Heisenberg ladder of six spins with a uniform cavity mode

With Pauli matrices X, Y, Z, and no cut-off on the quanta, whose energy is the unit,
H = h + a†a + gV(a + a†), g = 0.3,
h = 0.5(X₁ + X₂ + X₃ + X₄ + X₅ + X₆) + 0.25(X₁X₂ + Y₁Y₂ + Z₁Z₂ + X₁X₄ + Y₁Y₄ + Z₁Z₄ + X₂X₃ + Y₂Y₃ + Z₂Z₃ + X₂X₅ + Y₂Y₅ + Z₂Z₅ + X₃X₆ + Y₃Y₆ + Z₃Z₆ + X₄X₅ + Y₄Y₅ + Z₄Z₅ + X₅X₆ + Y₅Y₆ + Z₅Z₆),
V = Z₁ + Z₂ + Z₃ + Z₄ + Z₅ + Z₆.
Enclose the lowest energy E.

Bounds, which may include a small safety margin, are rounded outwards (lower ones down, upper ones up). Gaps come from the printed numbers.

h has the lowest level −3.310. With |A|² = A†A, dropping |a + gV|² leaves h − 0.09V² ≥ −3.507, where
V² = 6 + 2(Z₁Z₂ + Z₁Z₃ + Z₁Z₄ + Z₁Z₅ + Z₁Z₆ + Z₂Z₃ + Z₂Z₄ + Z₂Z₅ + Z₂Z₆ + Z₃Z₄ + Z₃Z₅ + Z₃Z₆ + Z₄Z₅ + Z₄Z₆ + Z₅Z₆).
The bound ignores the commutators
C = [h, V] = −i(Y₁ + Y₂ + Y₃ + Y₄ + Y₅ + Y₆),
D = [V, C] = −2(X₁ + X₂ + X₃ + X₄ + X₅ + X₆),
C†C = 6 + 2(Y₁Y₂ + Y₁Y₃ + Y₁Y₄ + Y₁Y₅ + Y₁Y₆ + Y₂Y₃ + Y₂Y₄ + Y₂Y₅ + Y₂Y₆ + Y₃Y₄ + Y₃Y₅ + Y₃Y₆ + Y₄Y₅ + Y₄Y₆ + Y₅Y₆).

Eigenstates have ⟨[H, Va]⟩ = ⟨(C − V)a − gV²⟩ = 0. Adding cg times this and its adjoint turns the square into |a + g(1 − c)V − gcC|², and leaves h − g²[(1 + c²)V² − c(1 − c)D + c²C†C]. Its lowest level, a lower bound on E for any c, is at least −3.470 at c = 0.15, −3.465 at 0.2, −3.463 at 0.25, −3.465 at 0.3 and −3.479 at 0.4 (near the best of eleven values tried, 20 ms in all). For c = 0.25 the operator is
h − 0.095625V² + 0.016875D − 0.005625C†C = −0.6075 + 0.46625(X₁ + X₂ + X₃ + X₄ + X₅ + X₆) + 0.25(X₁X₂ + X₁X₄ + X₂X₃ + X₂X₅ + X₃X₆ + X₄X₅ + X₅X₆) + 0.23875(Y₁Y₂ + Y₁Y₄ + Y₂Y₃ + Y₂Y₅ + Y₃Y₆ + Y₄Y₅ + Y₅Y₆) + 0.05875(Z₁Z₂ + Z₁Z₄ + Z₂Z₃ + Z₂Z₅ + Z₃Z₆ + Z₄Z₅ + Z₅Z₆) − 0.01125(Y₁Y₃ + Y₁Y₅ + Y₁Y₆ + Y₂Y₄ + Y₂Y₆ + Y₃Y₄ + Y₃Y₅ + Y₄Y₆) − 0.19125(Z₁Z₃ + Z₁Z₅ + Z₁Z₆ + Z₂Z₄ + Z₂Z₆ + Z₃Z₄ + Z₃Z₅ + Z₄Z₆).

The adiabatic bound works with the coordinate q = (a + a†)/2 instead. The zero-point energy of an oscillator of frequency κ gives a†a ≥ (1 − κ²)q² − (1 − κ)/2, and what is left can be minimized at each q. The lowest level of h + 0.6qV is concave in q, so it lies above its chords, and its slope is at most 3.6 in size. At q = 0, ±0.4, …, ±2.4 it is at least −3.311, −3.42, −3.697, −4.257, −5.08, −6.051, −7.397. With κ = 0.5 the worst piece is −3.311 − 0.2725q + 0.75q² − 0.25, at q ≈ 0.182, so E ≥ −3.586. A finer and wider grid gives −3.562 at κ = 0.5, and a coherent state at q = 0 gives E ≤ −3.310.

Ritz gives −3.400 with 1 quantum, −3.4125 with 2 and −3.4142234 with 4. From below, E ≥ x if every 64×64 pivot Fₙ = h + n − x − (n + 1)g²VFₙ₊₁⁻¹V is positive, where a completed square shows Fₙ ≥ n/2 for large n. With that and Ritz at 23 quanta, E is in [−3.4142331, −3.4142330] (0.1 s). Relative to the shift from h's level (≈ 0.104) the gaps are 89% (square), 47% (commutator) and 142% (adiabatic).

uncertified means | h | V² | D | C†C
lowest level at c = 0 | −3.29 | 2.35 | 3.94 | 1.65
at c = 0.25 | −3.29 | 2.38 | 3.93 | 1.62
Ritz state, with ⟨a†a⟩ ≈ 0.072 | −3.25 | 2.31 | 3.74 | 1.92

As g varies, with the lower bounds on the left:
g | square | commutator (c) | adiabatic (κ) | E | coherent state
0.075 | −3.322 | −3.319 (0.25) | −3.326 (0.97) | [−3.316, −3.315] | −3.310
0.15 | −3.357 | −3.345 (0.25) | −3.361 (0.9) | [−3.334, −3.333] | −3.310
0.225 | −3.417 | −3.392 (0.25) | −3.436 (0.75) | [−3.365, −3.364] | −3.310
0.3 | −3.507 | −3.463 (0.25) | −3.562 (0.5) | [−3.415, −3.414] | −3.310
0.45 | −5.914 | −5.904 (0.03) | −6.342 (0.05) | [−5.859, −5.858] | −5.846
0.6 | −11.419 | −11.414 (0.02) | −11.884 (0) | [−11.387, −11.386] | −11.377